Weighted clusters for the mixed-field Ising antiferromagnet on the triangular lattice, g = 5, h = 2

Spins 1/2 with Pauli matrices X, Y, Z sit on the infinite triangular lattice. Its 2D cell has one site (A), and A(1,0) is A shifted by (1,0) cells. Each cell's three bonds are equivalent, with J = 1: A–A(1,0), A–A(0,1), A–A(1,−1).
H = Σ J ZᵢZⱼ − h Σ Xᵢ − g Σ Zᵢ counts each bond once, with g = 5 and h = 2. Bound the ground-state energy per site, e.

Bounds are rounded outwards (lower ones down, upper ones up). Unless stated otherwise, gaps and percentages come from the printed numbers.

Let z be the mean of ⟨ZZ⟩ over the bonds, x that of ⟨X⟩ over the sites and m that of ⟨Z⟩ over the sites. Then e = 3z − 2x − 5m. A site's X term anticommutes with its half of its bonds plus its Z term, of norm 8. Their squares add, so e ≥ −√(2² + 8²) ≥ −8.2463.

Any state bounds e from above. These repeat a unit along the given cell vectors, perhaps with commuting or disjoint gates on top, so that interval arithmetic can evaluate them on the infinite lattice.
optimized unit | repeated by | e ≤
one unentangled spin | (1,0) (0,1) | −3.5205
one spin with 3 commuting gates exp(−iθSᶻSᶻ), one a bond, in local axes | (1,0) (0,1) | −3.6126
one 16-site cluster | (3,2) (2,−4) | −3.5973
one 16-site cluster joined by three 4-site gates | (3,2) (2,−4) | −3.6216

For Anderson's cluster bound, spread one cell's total couplings, 3 for z, −2 for x and −5 for m, over the matching terms in a cluster, to make an operator W. Averaged over its symmetry copies, ⟨W⟩ = e in the ground state, so e ≥ λ for its lowest eigenvalue λ. The weights can be tuned, and other terms added with weights that cancel over equivalent places, since neither changes that average. These are six of 43 clusters tried with tuned weights, each the best trade-off of bound and simplicity in its size range, except IV, picked as a weaker contrast:
I, a triangle with two of its nine neighbours: A, A(1,0), A(0,1), A(1,1), A(1,−1)
II, A with its six neighbours: A, A(1,0), A(−1,0), A(0,1), A(0,−1), A(1,−1), A(−1,1)
III, A with its six neighbours and two further sites: A, A(−1,0), A(0,−1), A(−1,1), A(1,0), A(0,1), A(1,−1), A(1,−2), A(−1,2)
IV, a triangle with six of its nine neighbours: A, A(1,0), A(0,1), A(−1,0), A(0,−1), A(2,0), A(0,2), A(2,−1), A(−1,2)
V, a bond with its eight neighbours: A, A(1,0), A(0,1), A(1,−1), A(−1,0), A(2,0), A(0,−1), A(1,1), A(−1,1), A(2,−1)
VI, a triangle with its nine neighbours: A, A(1,0), A(0,1), A(1,1), A(1,−1), A(−1,1), A(−1,0), A(0,−1), A(2,0), A(0,2), A(2,−1), A(−1,2)

The table has certified lower bounds on e, with the number of free weights in brackets. The gap is from a row's best bound to the best trial state's energy, relative to that energy's magnitude, 3.6216.
cluster | sites | bonds | equal weights | tuned weights | added pair terms | added three-site terms | gap | seconds
I | 5 | 7 | −4.0098 | −3.7073 (7) | −3.6830 (20) | −3.6823 (56) | 1.7% | 0.2
II | 7 | 12 | −4.1150 | −3.6647 (3) | −3.6641 (7) | −3.6623 (21) | 1.1% | 0.5
III | 9 | 16 | −3.9138 | −3.6569 (10) | −3.6375 (46) | not run | 0.44% | 2
IV | 9 | 12 | −3.9383 | −3.6991 (4) | −3.6954 (18) | −3.6952 (82) | 2.0% | 7
V | 10 | 19 | −3.8997 | −3.6489 (11) | −3.6381 (60) | not run | 0.46% | 3
VI | 12 | 24 | −3.8249 | −3.6419 (8) | −3.6374 (49) | not run | 0.44% | 39
On VI, tuned weights close 90% of the gap from −3.8249 and added pair terms 2.2%. The 7 sites of II beat the 9 of IV by 0.0329.

Number the sites of V from 1 to 10. Each row's terms share its weight evenly.
for | terms | equal weight | mean in a ground state of that W | tuned weight
z | 1–2 | 3/19 | −0.195 | 0.44
z | 1–3, 1–4, 2–3, 2–4 | 12/19 | −0.249 | 1.05
z | 1–5, 2–6 | 6/19 | −0.280 | 0.36
z | 1–7, 1–9, 2–8, 2–10 | 12/19 | −0.292 | 0.78
z | 3–8, 3–9, 4–7, 4–10 | 12/19 | 0.579 | 0.27
z | 5–7, 5–9, 6–8, 6–10 | 12/19 | 0.562 | 0.1
x | 1, 2 | −0.4 | 0.868 | −1.51
x | 3, 4 | −0.4 | 0.572 | −0.32
x | 5, 6 | −0.4 | 0.605 | −0.02
x | 7, 8, 9, 10 | −0.8 | 0.618 | −0.15
m | 1, 2 | −1 | −0.234 | −2.88
m | 3, 4 | −1 | 0.794 | −1.02
m | 5, 6 | −1 | 0.772 | −0.3
m | 7, 8, 9, 10 | −2 | 0.757 | −0.8
Equal weights let m be −0.234 on site 1 but 0.794 on the equivalent site 3. Tuning gives these two terms the weights −1.4 and −0.51, and both means become 0.529 in a mixture of the tuned W's lowest states. With these rounded weights, interval Cholesky factorization proves W ≥ −3.6501, so e ≥ −3.6501. The table's −3.6489 comes from a separate certificate, with the weights tuned to seven decimals.

That optimum still tells apart operators that the lattice makes equivalent. Added terms equalize the sets (a), (b) and (c) in turn, each the best of up to four tried, using twelve of the 49 further free weights.
set | added terms | mean just before its turn | weight
(a) | Y₁Y₈, Y₁Y₁₀, Y₂Y₇, Y₂Y₉ | −0.018 | 0.113
(a) | Y₃Y₄ | −0.077 | −0.041
(a) | Y₃Y₆, Y₄Y₆, Y₃Y₅, Y₄Y₅ | −0.073 | −0.052
(a) | Y₈Y₁₀, Y₇Y₉ | −0.154 | −0.02
(b) | X₁Z₆, X₂Z₅ | 0.414 | 0.058
(b) | Z₂X₅, Z₁X₆ | 0.404 | −0.068
(b) | X₃Z₇, X₃Z₁₀, X₄Z₈, X₄Z₉ | 0.407 | −0.019
(b) | Z₃X₇, Z₄X₈, Z₄X₉, Z₃X₁₀ | 0.415 | 0.014
(b) | X₇Z₁₀, X₈Z₉, Z₈X₉, Z₇X₁₀ | 0.447 | 0.015
(c) | Y₁Y₂ | 0.112 | −0.004
(c) | Y₁Y₃, Y₁Y₄, Y₂Y₃, Y₂Y₄ | 0.117 | 0.142
(c) | Y₂Y₆, Y₁Y₅ | 0.112 | −0.041
(c) | Y₂Y₈, Y₂Y₁₀, Y₁Y₇, Y₁Y₉ | 0.111 | −0.091
(c) | Y₃Y₈, Y₄Y₁₀, Y₄Y₇, Y₃Y₉ | 0.111 | −0.037
(c) | Y₅Y₇, Y₅Y₉, Y₆Y₈, Y₆Y₁₀ | 0.130 | 0.031
The 14 earlier weights are now 0.475, 1.255, 0.347, 0.705, 0.094, 0.124, −1.735, −0.18, −0.005, −0.08, −3.08, −0.958, −0.36, −0.602. With this rounding, W ≥ −3.6429, so e ≥ −3.6429, a gain of 0.0072. With unrounded weights, the three steps bring 75%, 14% and 11% of the gain. The table's −3.6381 comes from a separate certificate, with all 60 free weights tuned to seven decimals.

The best lower bound is the table's entry for VI with added pair terms, whose certificate isn't printed. So −3.6374 ≤ e ≤ −3.6216, which is 0.1011 to 0.1169 below the unentangled state's −3.5205. Diagonalizing 16 sites with periods (4,−4) (2,2) gives an uncertified −3.6317.
uncertified mean | optimum of cluster VI | best trial state | difference × coefficient in e
z | 0.2023 | 0.2329 | 0.0918
x | 0.7840 | 0.7932 | −0.0184
m | 0.5352 | 0.5468 | −0.0580
The last column adds up to 0.0154, which differs from cluster VI's gap of 0.0158 owing to rounding.

Retuning cluster V, without added terms, at other values of g gives these bounds, beside its uncertified means:
g | e ≥ | z | x | m
2 | −2.5477 | −0.15 | 0.83 | 0.21
3 | −2.8120 | −0.08 | 0.81 | 0.31
4 | −3.1766 | 0.03 | 0.80 | 0.42
6 | −4.2341 | 0.36 | 0.73 | 0.64
7 | −4.9258 | 0.52 | 0.65 | 0.74
9 | −6.5548 | 0.76 | 0.48 | 0.87
Used as a trial state at another g, the original ground state has energy e + (−m)(g − 5), which can't be below that row's bound. Since e ≤ −3.6216, g = 6 gives m ≤ (−4.2341 + 3.6216)/(−1) ≤ 0.613 and g = 4 gives m ≥ (−3.1766 + 3.6216)/1 ≥ 0.445.